Bazley's matrices for the lowest ³Pᵒ state of Si¹²⁺

In the continuum, with a fixed nucleus, in units of 1/14 bohr and 196 hartree,
H = p₁²/2 + p₂²/2 − 1/r₁ − 1/r₂ + 1/(14r₁₂).
Bound E, the bottom of the spectrum with L = 1, S = 1 and odd parity.

Final and intermediate bounds are rounded outwards (lower ones down, upper ones up), with their coefficients rounded in the safe direction. Gaps come from the printed bounds.

1. No repulsion. The lowest ³Pᵒ levels Eₖ are −5/8 (1s2p), −5/9 (1s3p), −17/32 (1s4p) and −13/25 (1s5p), with the continuum at −1/2, so E ≥ −0.625. The radial functions, before normalizing, are
1s: e^(−r); 2p: r·e^(−r/2); 3p: (6r − r²)e^(−r/3); 4p: (80r − 20r² + r³)e^(−r/4).

2. The matrix B of r₁₂. With x < y the two radii, r₁₂'s Legendre series contains (x²/(3y) + y)P₀ and (x³/(5y²) − x)P₁. Call their direct and exchange radial integrals Dₖ and Xₖ. For example, the 1s cloud, spherically averaged, lies at a mean distance r + 1/r − (1/r + 1/2)e^(−2r) from a point at radius r.
B₁₁ = D₀ − X₁/3 ≈ 5.38142, with D₀ = 2549/486, X₁ = −896/2187
B₁₂ = D₀ − X₁/3 ≈ −1.65015, with D₀ ≈ −1.710935, X₁ ≈ −0.182342
B₂₂ = D₀ − X₁/3 ≈ 12.6368, with D₀ ≈ 12.6095, X₁ ≈ −0.0820
B₁₃ = D₀ − X₁/3 ≈ −0.670551, with D₀ ≈ −0.707525, X₁ ≈ −0.110921
B₂₃ = D₀ − X₁/3 ≈ −3.71171, with D₀ ≈ −3.728407, X₁ ≈ −0.050076
B₃₃ = D₀ − X₁/3 ≈ 23.0720, with D₀ ≈ 23.0618, X₁ ≈ −0.0306

3. Projecting the repulsion. On any span of these states, 1/(14r₁₂) ≥ B⁻¹/14 by Cauchy–Schwarz, while states outside it keep at least the next bare level. With 1s2p alone, B₁₁ ≤ 5.3815 gives E ≥ min(−5/8 + 1/(14·5.3815), −5/9) ≥ −0.61173.
For more states, let M = 14B + diag(1/(Eₖ − e)). By Sylvester's law of inertia, the projected operator has as many levels below e as there are Eₖ < e, less the number of M's negative pivots. Each M below comes from the rounded B, and its pivots have the same signs with the exact B.
With 1s3p added, at e = −0.61123, above one bare level, M ≈ [2.71824, −23.10210; −23.10210, 194.8768] has pivots 2.72, −1.47. So E ≥ −0.61123.
With 1s4p added, at e = −0.61109, above one bare level, M ≈ [3.44915, −23.10210, −9.387714; −23.10210, 194.9220, −51.96394; −9.387714, −51.96394, 335.5331] has pivots 3.45, 40.2, −18.2. So E ≥ −0.61109.
Likewise, at e = −0.54932, above two bare levels, M ≈ [62.12635, −23.10210, −9.387714; −23.10210, 16.5446, −51.96394; −9.387714, −51.96394, 378.3483] has pivots 62.1, 7.95, −9.70, so the second ³Pᵒ level is at least −0.54932.

4. A trial state. Couple the orbitals e^(−13r) (s) and r·e^(−6r) (p), which have ⟨p²⟩ = 169 and 36, and ⟨1/r⟩ = 13 and 3.
The first has the potential 1/r − (1/r + 13)e^(−26r), which over the second's radial density 10368r⁴e^(−12r) gives F⁰ ≈ 3 − 0.02983 − 0.04083 = 2.92934. Slater's other integral is G¹ ≈ 0.53514, and 1/r₁₂ gives F⁰ − G¹/3 ≈ 2.75096.
Multiplying the exponents by t gives ⟨H⟩ ≤ 102.5t² − 15.80350t, whose minimum at t ≈ 0.07709 proves E ≤ −0.60914.

Result: −0.61109 ≤ E ≤ −0.60914. Relative to the trial energy's rise above step 1, 0.01586, the gaps are 16.3% (one state), 13.2% (two states) and 12.3% (three states). Removing the outer particle within this sector takes between 21.39 and 21.78 hartrees.

Second case. Bazley's matrices for the lowest ³Pᵒ state of Ar¹⁶⁺. With a fixed nucleus, in units of 1/18 bohr and 324 hartree,
H = p₁²/2 + p₂²/2 − 1/r₁ − 1/r₂ + 1/(18r₁₂).

1. No repulsion. As in the last case.

2. The matrix B of r₁₂. As in the last case.

3. Projecting the repulsion. On any span of these states, 1/(18r₁₂) ≥ B⁻¹/18 by Cauchy–Schwarz, while states outside it keep at least the next bare level. With 1s2p alone, B₁₁ ≤ 5.3815 gives E ≥ min(−5/8 + 1/(18·5.3815), −5/9) ≥ −0.614677.
For more states, let M = 18B + diag(1/(Eₖ − e)).
With 1s3p added, at e = −0.614278, above one bare level, M ≈ [3.59938, −29.70270; −29.70270, 244.4917] has pivots 3.60, −0.62. So E ≥ −0.614278.
With 1s4p added, at e = −0.614162, above one bare level, M ≈ [4.59761, −29.70270, −12.069918; −29.70270, 244.5254, −66.81078; −12.069918, −66.81078, 427.3570] has pivots 4.60, 52.6, −2.63. So E ≥ −0.614162.
Likewise, at e = −0.550702, above two bare levels, M ≈ [83.40625, −29.70270, −12.069918; −29.70270, 21.4279, −66.81078; −12.069918, −66.81078, 466.7046] has pivots 83.4, 10.9, −1.07, so the second ³Pᵒ level is at least −0.550702.

4. A trial state. Couple the orbitals e^(−2r) (s) and r·e^(−r) (p), which have ⟨p²⟩ = 4 and 1, and ⟨1/r⟩ = 2 and 1/2.
The first has the potential 1/r − (1/r + 2)e^(−4r), which over the second's radial density (4r⁴/3)e^(−2r) gives F⁰ ≈ 1/2 − 0.006173 − 0.008230 = 0.485597. Slater's other integral is G¹ = 224/2187, and 1/r₁₂ gives F⁰ − G¹/3 ≈ 0.451456.
Multiplying the exponents by t gives ⟨H⟩ ≤ 2.5t² − 2.474919t, whose minimum at t ≈ 0.4950 proves E ≤ −0.612522.

Result: −0.614162 ≤ E ≤ −0.612522. Relative to the trial energy's rise above step 1, 0.012478, the gaps are 17.3% (one state), 14.1% (two states) and 13.1% (three states). Removing the outer particle within this sector takes between 36.45 and 36.99 hartrees.

Third case. Bazley's matrices for the lowest ³Pᵒ state of Fe²⁴⁺. With a fixed nucleus, in units of 1/26 bohr and 676 hartree,
H = p₁²/2 + p₂²/2 − 1/r₁ − 1/r₂ + 1/(26r₁₂).

1. No repulsion. As in the last case.

2. The matrix B of r₁₂. As in the last case.

3. Projecting the repulsion. On any span of these states, 1/(26r₁₂) ≥ B⁻¹/26 by Cauchy–Schwarz, while states outside it keep at least the next bare level. With 1s2p alone, B₁₁ ≤ 5.3815 gives E ≥ min(−5/8 + 1/(26·5.3815), −5/9) ≥ −0.617854.
For more states, let M = 26B + diag(1/(Eₖ − e)).
With 1s3p added, at e = −0.617570, above one bare level, M ≈ [5.32742, −42.90390; −42.90390, 344.6821] has pivots 5.33, −0.84. So E ≥ −0.617570.
With 1s4p added, at e = −0.617487, above one bare level, M ≈ [6.81430, −42.90390, −17.434326; −42.90390, 344.7037, −96.50446; −17.434326, −96.50446, 611.4680] has pivots 6.81, 74.6, −3.70. So E ≥ −0.617487.
Likewise, at e = −0.552197, above two bare levels, M ≈ [126.18122, −42.90390, −17.434326; −42.90390, 30.8098, −96.50446; −17.434326, −96.50446, 647.6115] has pivots 126, 16.2, −1.61, so the second ³Pᵒ level is at least −0.552197.

4. A trial state. Couple the orbitals e^(−2r) (s) and r·e^(−r) (p), which have ⟨p²⟩ = 4 and 1, and ⟨1/r⟩ = 2 and 1/2.
The first has the potential 1/r − (1/r + 2)e^(−4r), which over the second's radial density (4r⁴/3)e^(−2r) gives F⁰ ≈ 1/2 − 0.006173 − 0.008230 = 0.485597. Slater's other integral is G¹ = 224/2187, and 1/r₁₂ gives F⁰ − G¹/3 ≈ 0.451456.
Multiplying the exponents by t gives ⟨H⟩ ≤ 2.5t² − 2.482636t, whose minimum at t ≈ 0.4965 proves E ≤ −0.616348.

Result: −0.617487 ≤ E ≤ −0.616348. Relative to the trial energy's rise above step 1, 0.008652, the gaps are 17.4% (one state), 14.1% (two states) and 13.2% (three states). Removing the outer particle within this sector takes between 78.65 and 79.43 hartrees.